A static Holstein distortion of the attractive Hubbard model on the zigzag ladder at n = 3/2

Spin-½ electrons move on an infinite one-dimensional lattice with sites A and B in each cell. Each cell's bonds, with the far end's cell offset in brackets, are of two types:
  α (first neighbours): A–B, B–A(1)
  β (second neighbours): A–A(1), B–B(1)
Each site has four bonds.

  H = −Σ_bonds t T_ij + Σ_sites U d_i,

with T_ij = Σ_σ (c†_iσ c_jσ + h.c.), n_i = n_i↑ + n_i↓ and d_i = n_i↑ n_i↓. Here t = 1 and U = −3. There are n = 3/2 electrons per site, or 3 per cell, and e is the ground-state energy per site. A static distortion adds u n_i to H on A, and subtracts it on B, at an elastic cost Ku² per site, with |u| ≤ 4. For which K does the minimum of Φ = e(u) + Ku² provably lie at u ≠ 0, and where?

Bounds on e, Φ and |u| are rounded outwards (lower ones down, upper ones up), and the limits on K down. Gaps come from the printed numbers.

Lower bounds come from Anderson's argument. In a symmetry-averaged state equivalent terms have equal means, so one cell of H − μ Σ n_i has the same mean as any cluster operator h with the same total coefficient for each type of term. That mean is at least the lowest level of h over all particle numbers. All sites are equivalent. At u ≠ 0 only the symmetries that keep the distortion count, so some types split. The coefficients are optimized on the sites A0 B0 A1 B1, and then on A0 B0 A1 B1 A2 B2 A3, there with T_ij and S_i·S_j allowed on further pairs (S_i the spin at i), in 1 s a point. Sites are named by position, so B1 is site B of cell 1. Upper bounds are from matrix-product states of bond dimension up to 56. The gap between the two is given relative to the energy 0.592 that the undistorted trial state gains over uncorrelated sites, filled at random so as to minimize just the on-site terms. At u = 0 these have energy −2.250.

At u = 0, with sites numbered from 1 as listed, the coefficients on four sites, at μ = 0.09, round to
  h = −1.1(T_12 + T_34)/2 − 0.9 T_23 − 2(T_13 + T_24)/2 − 4.24(d_1 + d_4)/2 − 1.76(d_2 + d_3)/2 + 0.79(n_1 + n_4)/2 − 0.97(n_2 + n_3)/2.
With 0, 1, 2, … electrons the lowest levels are about 0.00, −2.28, −4.93, −5.32, −6.382, −6.11, −6.402, −6.04, −6.360. The proved minimum gives e ≥ [−6.4019 + 0.09 × 3]/2 ≥ −3.066.

At u = 2, the coefficients on four sites, at μ = 1.868, round to
  h = −1.003 T_12 − 0.974 T_23 − 0.023 T_34 − T_13 − T_24 − 3.34 d_1 + 0.34 d_3 − 3.587 d_2 + 0.587 d_4 + 0.985 n_1 − 0.853 n_3 − 3.105 n_2 − 0.763 n_4.
The levels are about 0.00, −4.07, −10.78, −11.85, −13.02, −13.506, −13.507, −13.507, −13.472. The proved minimum gives e ≥ [−13.5069 + 1.868 × 3]/2 ≥ −3.952.

The table's other lower bounds, including all those on 7 sites, come from separate certificates that are not shown. Unless stated otherwise, what follows uses the better lower bound in each row.
u | lower bound, 4 sites | lower bound, 7 sites | upper bound | gap
0 | −3.066 | −2.935 | −2.842 | 16%
0.25 | −3.108 | −2.965 | – | –
0.5 | −3.214 | −3.043 | −2.975 | 11%
1 | −3.456 | −3.252 | −3.193 | 10%
1.5 | −3.703 | −3.481 | −3.425 | 9.5%
2 | −3.952 | −3.718 | −3.662 | 9.5%
2.5 | −4.201 | −3.960 | −3.903 | 9.6%
3 | −4.450 | −4.203 | −4.147 | 9.5%
4 | −4.949 | −4.694 | – | –

The lattice distorts if some trial state has Φ below the lower bound at u = 0:
  u = 0.5: (−2.935 + 2.975)/0.5² proves it for K < 0.160
  u = 1: (−2.935 + 3.193)/1² proves it for K < 0.258
  u = 1.5: (−2.935 + 3.425)/1.5² proves it for K < 0.217
  u = 2: (−2.935 + 3.662)/2² proves it for K < 0.181
  u = 2.5: (−2.935 + 3.903)/2.5² proves it for K < 0.154
  u = 3: (−2.935 + 4.147)/3² proves it for K < 0.134
So u ≠ 0 for every K < 0.258. The bound from four sites would reach K < 0.159. If the trial energy at u = 0 were exact, the limit would be 0.532.

A symmetry reverses u, and e is concave in u since H is linear in it. So between grid points e lies above the chords of the lower bounds. At K = 0.21 the best trial state has Φ ≤ −3.193 + 0.21 × 1² ≤ −2.983.
range of u | slope of the chord | Φ is at least | verdict
0 to 0.25 | −0.12 | −2.952 | excluded
0.25 to 0.5 | −0.312 | −2.991 | possible
0.5 to 1 | −0.418 | −3.043 | possible
1 to 1.5 | −0.458 | −3.044 | possible
1.5 to 2 | −0.474 | −3.009 | possible
2 to 2.5 | −0.484 | −2.878 | excluded
2.5 to 3 | −0.486 | −2.648 | excluded
3 to 4 | −0.491 | −2.313 | excluded
Solving for the crossings, and rounding outwards, leaves 0.43 ≤ |u| ≤ 1.64.

At K = 0.14, u = 1.5 gives Φ ≤ −3.110, which leaves 0.98 ≤ |u| ≤ 2.38. At K = 0.4, u = 0.5 gives Φ ≤ −2.875, which leaves |u| ≤ 0.94. At K = 1, u = 0 gives Φ ≤ −2.842, which leaves |u| ≤ 0.42.